Torsional levels of difluoro(dichloromethyl)silane

Let φ be the H–C–Si–H dihedral angle of difluoro(dichloromethyl)silane (SMILES F[SiH](F)C(Cl)Cl). In cm⁻¹, on 2π-periodic functions,

H = −F d²/dφ² + V, F = 0.313, V = 712 + 304 cos φ + 76 cos 2φ + 497 cos 3φ + 6 cos 4φ − 7 cos 5φ.

V was fitted to MP2/def2-TZVP energies along a relaxed scan (rms error 4 cm⁻¹), and F to the inverse reduced moment of inertia; the rounded numbers define H. Let E₀ < E₁ < … be the levels whose states are even in φ. Bound the ground level E₀ and the spacings above it, and find what they prove about the shape of difluoro(dichloromethyl)silane. All claims are about this model, not about experiment.

Bounds, including derived ones, the tabulated min U and any figure marked "at least", are rounded outwards (lower ones down, upper ones up). Percentages come from the printed numbers.

Between 0° and 180°, V peaks at 0° (1588.0) and 118° (1023.5). The well at 65° has V = 304.782 and V″ = 4546.10, so its harmonic quantum is √(2·0.313·4546.10) = 53.347 and its harmonic ground level 331.456. The well at 180° has V = 0.000 and V″ = 4202.00, so its harmonic quantum is √(2·0.313·4202.00) = 51.288 and its harmonic ground level 25.644.

For any S(φ), Barta's inequality with exp S gives E₀ ≥ min U, where U = V − 0.313(S″ + S′²). A cosine series S makes U a polynomial in cos φ, whose minimum is checked by Sturm's theorem.

S = −33 cos φ gives U ≈ 541.6 + 293.7 cos φ + 246.4 cos 2φ + 497.0 cos 3φ + 6.0 cos 4φ − 7.0 cos 5φ, with the minima 13.9 at 68° and 10.3 at 180°.

S = −43.16 cos φ + 9.56 cos 2φ gives a U with the minima 25.6488 at 80° and 25.4665 at 175°.

S = −40.8527608 cos φ + 12.1174008 cos 2φ + 0.87708785 cos 3φ gives a U with the minima 25.487143 at 172° and 25.487143 at 180°.

cosines in S | best min U found | distance to the upper bound 25.487149, relative to the zero-point energy 25.5 | time
1 | 10.3 | 60% | 70 ms
2 | 25.466 | 0.083% | 100 ms
3 | 25.487143 | 2.4×10⁻⁵% | 200 ms

Excited levels need another argument. Keep cos mφ for m ≤ M. Within the omitted waves H ≥ 0.313m², and only the first 5 of them couple back, so a finite matrix bounds every level from below. That floor passes E₄ only from m ≈ √(331.3/0.313) = 32.5. The upper ends are Ritz values, and the results after this table use M = 60. Rows that would repeat the one above are left out.

M | E₀ | E₄ | time
10 | [−116, 43] | [64, 614] | 9 ms
20 | [−19, 26] | [159, 389] | 20 ms
30 | [25.4836, 25.4884] | [241, 341] | 30 ms
40 | [25.487148, 25.487149] | [331.259380, 331.259390] | 40 ms
50 | [25.487148, 25.487149] | [331.259388, 331.259389] | 50 ms

In this table Barta's bound with 3 cosines is passed at M = 40. The lowest harmonic level, 25.644, is too high by at least 0.15.

With E₁ in [126.1565, 126.1566], the spacing E₁ − E₀ is 100.66 to 100.67. The same truncation works in the other sector, where the bounds are subtracted before rounding. Among sin mφ, the lowest level is 50.656 to 50.657 above E₀. E₀ is about 998.0 below the lowest peak, at 118°.

Which levels belong to the well at 65°? A Ritz vector's residual, over the certified distance to the neighbouring levels, bounds the error in any probability (Davis–Kahan), here by 0.0002. The weights from 0° to 118°, with its symmetric images, are:

level | energy | weight
E₀ | [25.487148, 25.487149] | ≤ 0.001
E₁ | [126.1565, 126.1566] | ≤ 0.001
E₂ | [224.1933, 224.1934] | ≤ 0.001
E₃ | [319.4666, 319.4667] | ≤ 0.001
E₄ | [331.259388, 331.259389] | ≥ 0.999

So E₄ is the first of these levels to lie mostly in that range, and it is below the well's rim, 1023.5. That conformer of difluoro(dichloromethyl)silane is 305.77 to 305.78 cm⁻¹ above the ground level. Against the well at 180°, the minima alone would say 304.78, and the harmonic levels 305.81.

Gaps and ratios use the printed bounds unless stated. Intermediate decimals and uncertified values are each rounded from full precision.